Bose–Hubbard model on the kagome lattice at fixed chemical potential: moment bootstrap

Each site of the infinite kagome lattice (corner-sharing triangles) holds any number of bosons, n = b†b. A site has 4 neighbours.
H = −Σ_⟨ij⟩ (b_i†b_j + h.c.) + 8 Σ n_i(n_i − 1) − 6 Σ n_i.
Bound e, the lowest energy per site over all particle numbers.

Bounds and proved ranges are rounded outwards (lower ends down, upper ends up). Gaps come from the rounded bounds.

For a first lower bound, dropping (b_i − b_j)†(b_i − b_j) ≥ 0 from every bond leaves 8n(n − 1) − 10n on each site. For n = 0, 1, 2, … this convex function starts 0, −10, −4, 18, so e ≥ −10.

Trial states give the upper bounds −6.331 from a mean-field product with ⟨n⟩ = 1.00 and |⟨b⟩| = 0.67; −6.445 from a product of clusters of 3 sites. A pair gas starts from n = 1 everywhere, with energy −6. Exciting a bond to the normalized first-order correction to its two sites costs Δ = 16, with matrix element τ = 2. Let ψ be the square root of a distribution that excites disjoint bonds with weight y² each, y = 0.11. As ψ ≥ 0 and no off-diagonal element of H is positive, other hops can be dropped, and a bond that is excited with probability w adds at most w(Δ − 2τ/y). The monomer–dimer recursion gives w ≥ 0.01116. With 2 bonds per site that adds at most −0.454, so e ≤ −6.454.

The bootstrap works with the moments of a large periodic lattice's ground state, which stays a ground state when averaged over the space group, complex conjugation and the global phase. Let 1 be a neighbour of site 0, and average over the choices. Then
e = −6⟨n⟩ + 8⟨b†²b²⟩ − 4⟨b₀†b₁⟩.
Minimizing this under constraints that the ground state obeys gives a lower bound. For any operators O, the matrix ⟨O†O′⟩ is positive (positivity), and ⟨[H, O]⟩ = 0 (stationarity). As no O can lower the energy, the matrix G(O, O′) = ½⟨O†[H, O′] + O′†[H, O]⟩ is positive too (stability). For example,
G(b, b) = 6⟨n⟩ − 16⟨b†²b²⟩ + 4⟨b₀†b₁⟩
G(b†, b†) = −6 + 26⟨n⟩ + 16⟨b†²b²⟩ − 4⟨b₀†b₁⟩
G(n, n) = 4⟨b₀†b₁⟩
G(b², b²) = −4⟨b†²b²⟩ − 32⟨b†³b³⟩ + 8⟨b₀†²b₀b₁⟩
G(b†b², b†b²) = −10⟨b†²b²⟩ − 42⟨b†³b³⟩ − 16⟨b†⁴b⁴⟩ + 8⟨b₀†²b₀b₁⟩ + 4⟨b₀†³b₀²b₁⟩
G(b†², b†²) = 8 + 208⟨n⟩ + 196⟨b†²b²⟩ + 32⟨b†³b³⟩ − 16⟨b₀†b₁⟩ − 8⟨b₀†²b₀b₁⟩
G(b, b†b²) = −10⟨b†²b²⟩ − 16⟨b†³b³⟩ + 4⟨b₀†²b₀b₁⟩

The first rung is positivity for the operators 1, b₀², b₀³, and b, b† and n on site 0 and its 4 neighbours. Later rungs add stationarity and stability, which grow with the moments in use, and these groups of operators with their adjoints (not counting any that the first rung has):
hops (8 operators): b_i†b_j, n_j on bonds at site 0
far (44 operators): b within three steps
two-step (28 operators): b_i†b_k for two-step paths that contain site 0, other than the hops
cubics (42 operators): b_i, n_i b_i, n_i b_j, b_i†b_j² on the hops' bonds
pairs (17 operators): b_i², b_i b_j there
quartics (25 operators): b_i†²b_i², b_i†²b_i b_j, n_i n_j there
integers: ⟨O†(n₀ − m)(n₀ − m − 1)O′⟩ is positive, for m = 0…3 and O of degree 2 or less
Each dual certificate is checked in interval arithmetic. Its residual is controlled by a priori bounds ⟨b†ᵏbᵏ⟩ ≤ 1.7, 1.1, 0.41, 0.25, … for k = 1, 2, …, which follow from G(bᵏ, bᵏ) ≥ 0.

Each row keeps the earlier constraints. Where there was a choice, the first column shows the gap that each candidate would leave, and the best was taken. Gaps to −6.454 are relative to the size of the best trial state's retained hopping energy, which is 0.812.
gap if added | added | moments | largest matrix | e ≥ | gap | seconds (other candidates excluded)
– | first rung | 9 | 6 | −10.126 | 452% | 0.02
– | stationarity and stability | 15 | 6 | −10.126 | 452% | 0.02
hops 92%, far 452%, two-step 178%, cubics 98%, pairs 452%, quartics 365%, integers 437% | hops | 58 | 14 | −7.202 | 92% | 0.03
far 92%, two-step 77%, cubics 72%, pairs 81%, quartics 66%, integers 92% | quartics | 154 | 39 | −6.990 | 66% | 0.1
far 66%, two-step 55%, cubics 59%, pairs 65%, integers 61% | two-step | 368 | 67 | −6.903 | 55% | 0.3
far 55%, cubics 47%, pairs 51%, integers 50% | cubics | 509 | 67 | −6.834 | 47% | 0.8
far 39%, pairs 46%, integers 46% | far | 848 | 67 | −6.767 | 39% | 2
pairs 37%, integers 37% | integers | 861 | 67 | −6.754 | 37% | 3
– | pairs | 861 | 67 | −6.753 | 37% | 3
The last rung has 104 stationarity equations. Its gap is 73% without stability, 49% without cubics, 48% without hops, 46% without quartics, 46% without far, 42% without two-step and still 37% without any one of stationarity, integers or pairs.

Some optimal moments of the first and last rungs follow. They are uncertified, and quantities at an optimum use their unrounded values. Extremizing a moment on the last rung, with the energy held below the best trial state's, proves a range for it. A dash marks a first-rung moment that isn't in e.
moment | first rung | last rung | proved range
⟨n⟩ | 1.12 | 1.01 | 0.91 to 1.08
⟨b†²b²⟩ | 0.14 | 0.16 | 0.04 to 0.27
⟨b₀†b₁⟩ | 1.12 | 0.49 | 0.21 to 0.61
⟨n₀n₁⟩ | – | 0.99 | 0.78 to 1.14
⟨b†³b³⟩ | – | 0.006 | 0.00001 to 0.012
At the last optimum, G(b, b†b²)² ≤ G(b, b) G(b†b², b†b²) reads 0.530² ≤ 5.48 × 0.552. The bounds leave open whether the density is exactly 1. In all, −6.753 ≤ e ≤ −6.454. Fitted to the last rung's moments, the operator A ≈ b₀ + 4.28n₀b₀ − 0.6 Σ_j b_j + 0.046n₀ Σ_j b_j − 0.48 Σ_j n_j b_j has ⟨A†A⟩ = 0.0097 before rounding, against 1.0 for its first term alone, so its square is a nearly tight constraint.

With stationarity, stability, hops, quartics and two-step added, at other chemical potentials:
coefficient of Σ n | e ≥ | trial state's e | ⟨n⟩
2 | −0.51 | −0.37 | 0.21 to 0.55
−2 | −3.17 | −2.77 | 0.58 to 1.00
−10 | −11.20 | −10.79 | 0.97 to 1.41
−14 | −16.66 | −16.13 | 1.24 to 1.72